When does the finite-range well (1 − r)²(2 + r) first bind in the s wave? Pointwise and averaged bounds

Take H = −∇² − g v(r) (ħ = 1, mass ½) in the continuum in three dimensions, with v(r) = (1 − r)²(2 + r) for r < 1 and v = 0 beyond. Bound states with ℓ = 0 appear at g = g₁, g₂, …. Write the radial function at zero energy as f, and bound g₁ by iterating from f₀ = 1. Compare the start 1 − r⁴/5, and the case of ℓ = 1.

Bounds are rounded outwards (lower ones down, upper ones up), and Temple's parameter ρ is rounded down. Errors and gaps come from the printed numbers.

Let h = Gf be the bounded solution of −h″ − 2h′/r = v f on r ≤ 1 with h′(1) = −h(1), which joins on to the radial function 1/r outside. G has a positive kernel and eigenvalues 1/gⱼ, so g₁ lies between the extremes of f/Gf for any positive f (Collatz–Wielandt). Put fₙ₊₁ = Gfₙ.

v f₀ = 2 − 3r + r³
f₁ = 1/5 − r²/3 + r³/4 − r⁵/30
f₀/f₁ has its minimum 1/(1/5) = 5 at r = 0, and has its maximum 1/(1/12) = 12 at r = 1. Indeed f₀ − 5f₁ = r²(20 − 15r + 2r³)/12 ≥ 0.
v f₁ = 2/5 − 3r/5 − 2r²/3 + 17r³/10 − 3r⁴/4 − 2r⁵/5 + 7r⁶/20 − r⁸/30
f₂ = 177/5600 − r²/15 + r³/20 + r⁴/30 − 17r⁵/300 + r⁶/56 + r⁷/140 − 7r⁸/1440 + r¹⁰/3300
f₁/f₂ has its minimum (1/5)/(177/5600) = 1120/177 ≈ 6.3277 at r = 0, and has its maximum (1/12)/(167/13860) = 1155/167 ≈ 6.9162 at r = 1.
v f₂ = 177/2800 − 531r/5600 − 2r²/15 + 1857r³/5600 − r⁴/12 − 7r⁵/25 + 179r⁶/700 − r⁷/168 − 2213r⁸/25200 + 109r⁹/3360 + 179r¹⁰/23100 − 457r¹¹/79200 + r¹³/3300
f₃ = 518009/108108000 − 59r²/5600 + 177r³/22400 + r⁴/150 − 619r⁵/56000 + r⁶/504 + r⁷/200 − 179r⁸/50400 + r⁹/15120 + 2213r¹⁰/2772000 − 109r¹¹/443520 − 179r¹²/3603600 + 457r¹³/14414400 − r¹⁵/792000
f₂/f₃ has its minimum (177/5600)/(518009/108108000) = 3416985/518009 ≈ 6.5964 at r = 0, and has its maximum (167/13860)/(4331/2402400) = 86840/12993 ≈ 6.6836 at r = 1. Then f₄ is found in the same way, but not written out.

G is symmetric, so aᵢ₊ⱼ = ∫₀¹ r² v fᵢ fⱼ dr depends only on i + j, and each aₖ/aₖ₊₁ is a Rayleigh quotient above g₁.
a₀ = 2/3 − 3/4 + 1/6 = 1/12 ≈ 0.08333333
a₁ = 2/15 − 3/20 − 2/15 + 17/60 − 3/28 − 1/20 + 7/180 − 1/330 = 167/13860 ≈ 0.01204906, a₀/a₁ = 1155/167 ≈ 6.916168
a₂ = 4331/2402400 ≈ 0.001802781, a₁/a₂ = 86840/12993 ≈ 6.683599
a₃ ≈ 0.00027085977, a₂/a₃ ≈ 6.655771
a₄ ≈ 0.000040719170, a₃/a₄ ≈ 6.651898

Temple's inequality needs a number ρ ≤ g₂. Here Tr G = ∫₀¹ r v dr = 1/5 = 0.2, so g₁ ≤ a₁/a₂ ≤ 6.684 gives g₂ ≥ 1/(1/5 − 1/6.684) ≥ 19.8. With ρ = 19.8, g₁ ≥ (ρaₖ₊₁ − aₖ)/(ρaₖ₊₂ − aₖ₊₁) if the numerator is positive, and k = 0 gives about 0.155238/0.0236460. The row for fₙ gives the extremes of fₙ₋₁/fₙ, and then Temple's lower and Rayleigh's upper bound from the unrounded moments up to a₂ₙ, each pair with its relative gap.

iterate | least ratio | greatest | gap/g₁ | Temple | Rayleigh | gap/g₁
f₁ | 5.00 | 12.00 | 105% | 6.565 | 6.684 | 1.8%
f₂ | 6.32 | 6.92 | 9.0% | 6.6499 | 6.65190 | 0.030%
f₃ | 6.596 | 6.684 | 1.3% | 6.651209 | 6.651252 | 0.00065%
f₄ | 6.6425 | 6.6558 | 0.20% | 6.65123692 | 6.65123786 | 0.000014%

A validated node count gives 6.651237533 < g₁ < 6.651237534, and g₂ ≈ 44.72. Measured from the middle of that interval, the last step divided the least ratio's error by 6.3 and Rayleigh's by 44. Knowing g₂ ≥ 44.7 would raise Temple's bound at f₂ to 6.651220, and cut its error from 0.020% to 0.00026%.

Starting instead from f₀ = 1 − r⁴/5:
v f₀ = 2 − 3r + r³ − 2r⁴/5 + 3r⁵/5 − r⁷/5
f₁ = 62/315 − r²/3 + r³/4 − r⁵/30 + r⁶/105 − 3r⁷/280 + r⁹/450
f₀/f₁ has its minimum 1/(62/315) = 315/62 ≈ 5.0806 at r = 0, and has its maximum (4/5)/(341/4200) = 3360/341 ≈ 9.8534 at r = 1. Indeed f₀ − (315/62)f₁ = r²(4200 − 3150r − 496r² + 420r³ − 120r⁴ + 135r⁵ − 28r⁷)/2480 ≥ 0.
v f₁ = 124/315 − 62r/105 − 2r²/3 + 1069r³/630 − 3r⁴/4 − 2r⁵/5 + 31r⁶/84 − r⁷/20 − r⁸/840 + 22r⁹/1575 − 73r¹⁰/4200 + r¹²/450
f₂ = 781/25200 − 62r²/945 + 31r³/630 + r⁴/30 − 1069r⁵/18900 + r⁶/56 + r⁷/140 − 31r⁸/6048 + r⁹/1800 + r¹⁰/92400 − r¹¹/9450 + 73r¹²/655200 − r¹⁴/94500
f₁/f₂ has its minimum (62/315)/(781/25200) = 4960/781 ≈ 6.3508 at r = 0, and has its maximum (341/4200)/(318869/27027000) = 2194335/318869 ≈ 6.8816 at r = 1.
a₀ = 2/3 − 3/4 + 1/6 − 4/35 + 3/20 − 1/25 + 2/275 − 1/100 + 1/350 = 1829/23100 ≈ 0.07917749
a₁ ≈ 0.0115532311, a₀/a₁ ≈ 6.853277
a₂ ≈ 0.00173020408, a₁/a₂ ≈ 6.677381
So a₁/a₂ gives g₁ ≤ 6.678, an error of 0.40% instead of 0.49%, and f₁/f₂ lies between 6.35 and 6.89, a gap of 8.1% instead of 9.0%.

For ℓ = 1, the radial function is r f, −h″ − 4h′/r = v f with h′(1) = −3h(1), and aᵢ₊ⱼ = ∫₀¹ r⁴ v fᵢ fⱼ dr. From f₀ = 1:
v f₀ = 2 − 3r + r³
f₁ = 1/15 − r²/5 + r³/6 − r⁵/40
f₀/f₁ has its minimum 1/(1/15) = 15 at r = 0, and has its maximum 1/(1/120) = 120 at r = 1. Indeed f₀ − 15f₁ = r²(24 − 20r + 3r³)/8 ≥ 0.
v f₁ = 2/15 − r/5 − 2r²/5 + r³ − r⁴/2 − r⁵/4 + 29r⁶/120 − r⁸/40
f₂ = 97/33600 − r²/75 + r³/90 + r⁴/70 − r⁵/40 + r⁶/108 + r⁷/280 − 29r⁸/10560 + r¹⁰/5200
f₁/f₂ has its minimum (1/15)/(97/33600) = 2240/97 ≈ 23.093 at r = 0, and has its maximum (1/120)/(307/1351350) = 45045/1228 ≈ 36.682 at r = 1.
a₀ = 2/5 − 1/2 + 1/8 = 1/40 = 0.025
a₁ = 2/75 − 1/30 − 2/35 + 1/8 − 1/18 − 1/40 + 29/1320 − 1/520 = 307/450450 ≈ 0.0006815407, a₀/a₁ = 45045/1228 ≈ 36.68160
a₂ = 75379/3459456000 ≈ 0.00002178926, a₁/a₂ = 2357760/75379 ≈ 31.27874
a₃ ≈ 7.2488872×10⁻⁷, a₂/a₃ ≈ 30.05877
a₄ ≈ 2.4401047×10⁻⁸, a₃/a₄ ≈ 29.70728
Tr G² = 67/50400 ≈ 0.0013294 and g₁ ≤ a₁/a₂ ≤ 31.28 allow ρ = 57. Temple's quotient at f₂ is about 0.0000195294/(6.65971×10⁻⁷), so the moments give 29.32 ≤ g₁ ≤ 29.71, while f₁/f₂ lies between 23.0 and 36.7. These gaps are 1.3% and 46% of the node count's g₁ ≈ 29.54.